Eight quantum particles joined as a tree with five leaves: bounds from springs

Eight distinguishable particles of mass 1 move in the two-dimensional continuum at zero total momentum. They are bonded along 12, 13, 14, 15, 26, 28, 67, and H = Σpᵢ²/2mᵢ + Σ_bonds v(r), with ħ = 1. Bound the ground-state energy E for v = −1/r and v = r⁴.

Bounds are rounded outwards (lower ones down, upper ones up), and the constants in their formulas in the safe direction. Percentages come from the printed numbers.

If the kinetic energy is at least Σap², with each p conjugate to its bond, then E is at least the sum of the lowest levels e(a) of ap² + v. The naive split divides each particle's 1/2m equally among its bonds. Any springs kr²/2 on the bonds give a split that wastes nothing: if their ground state has ⟨r²⟩ = D on a bond, then a = kD²/2 and p = Σₗ⟨rₗ·r⟩pₗ/⟨r²⟩ (optimized Hall–Post). In the tables D, a and e are rounded down in turn, and sums count each bond of a row. For k = 1 the normal modes' z = ω² solve (z − 1)²(z⁵ − 12z⁴ + 49z³ − 80z² + 47z − 8) = 0, and are 0.289, 0.674, 1, 1, 2.17, 3.59, 5.28, so Σω = ΣD ≈ 9.02.
bonds | naive a | D | a
12 | 1/8 + 1/6 = 7/24 | 1.17754 | 0.69330
13, 14, 15 | 1/8 + 1/2 = 5/8 | 1.30443 | 0.85076
26 | 1/6 + 1/4 = 5/12 | 1.25417 | 0.78647
28 | 1/6 + 1/2 = 2/3 | 1.32314 | 0.87534
67 | 1/4 + 1/2 = 3/4 | 1.35504 | 0.91806

For v = −1/r, scaling gives e(a) = −1/a. The best springs obey k ∝ 1/D^(3/2), solved by iteration (0.07 s) and rounded.
bond | naive e | e at k = 1 | tuned k | D | a | e
12 | −3.4286 | −1.4424 | 1 | 1.2156 | 0.7388 | −1.3536
13 (×3) | −1.6000 | −1.1755 | 0.68 | 1.5725 | 0.8407 | −1.1895
26 | −2.4000 | −1.2716 | 0.8 | 1.4125 | 0.7980 | −1.2532
28 | −1.5000 | −1.1425 | 0.64 | 1.6347 | 0.8551 | −1.1695
67 | −1.3334 | −1.0893 | 0.55 | 1.8079 | 0.8988 | −1.1126
Summing over bonds gives E ≥ −13.4620 (naive), −8.4723 (k = 1) and −8.4574 (tuned k). Parabolas α + 0.31 kr²/2 that touch v lie above it, so envelope theory gives Σα + Σω ≤ −6.3423 + 7.5944 × √0.31, and E ≤ −2.1139. A Gaussian with variances sD has ⟨H⟩ ≤ 1.8986/s − 7.1019/√s, so E ≤ −6.6413 at s = 0.286. Write it as exp(−ρ²/4s). Any function of this hyperradius ρ sees at most −0.54246∇² − 25.119/ρ in 14 dimensions, the operator that reproduces those terms, so E ≤ −6.8825. On a tree, a product of two-body ground states has no cross terms, so E ≤ 7 e(1) ≤ −7.0000.
Thus −8.4574 ≤ E ≤ −7.0000. Relative to the best upper bound, the three splits fall short by 92%, 21% and 21%, and the envelope misses by 70%. Tuning the springs closes 1% of the gap left at k = 1.

For v = r⁴, scaling gives e(a) ≥ 2.34482 a^(2/3). The best springs obey k ∝ D, solved by iteration (0.07 s) and rounded.
bond | naive e | e at k = 1 | tuned k | D | a | e
12 | 1.031 | 1.83677 | 0.91 | 1.22737 | 0.68542 | 1.82283
13 (×3) | 1.714 | 2.10530 | 0.97 | 1.32562 | 0.85227 | 2.10779
26 | 1.308 | 1.99785 | 0.95 | 1.28569 | 0.78517 | 1.99565
28 | 1.789 | 2.14565 | 0.98 | 1.33891 | 0.87841 | 2.15067
67 | 1.935 | 2.21491 | 1 | 1.35686 | 0.92053 | 2.21888
Summing over bonds gives E ≥ 11.205 (naive), 14.51108 (k = 1) and 14.51140 (tuned k). Parabolas α + 3.09 kr²/2 that touch v lie below it, so envelope theory gives Σα + Σω ≥ −3.888 + 8.864 × √3.09, and E ≥ 11.693. A Gaussian with variances sD has ⟨H⟩ ≤ 2.2163/s + 96.521 s², so E ≤ 14.737 at s = 0.226. Functions of its hyperradius see at most −0.63323∇² + 0.43090 ρ⁴ in 14 dimensions, so E ≤ 14.677. On a tree, a product of two-body ground states has no cross terms, so E ≤ 7 e(1) ≤ 16.414, as e(1) ≤ 2.34483.
Thus 14.51140 ≤ E ≤ 14.677. Relative to the best upper bound, the three splits fall short by 24%, 1.1% and 1.1%, and the envelope misses by 20%. Tuning the springs closes under 1% of the gap left at k = 1.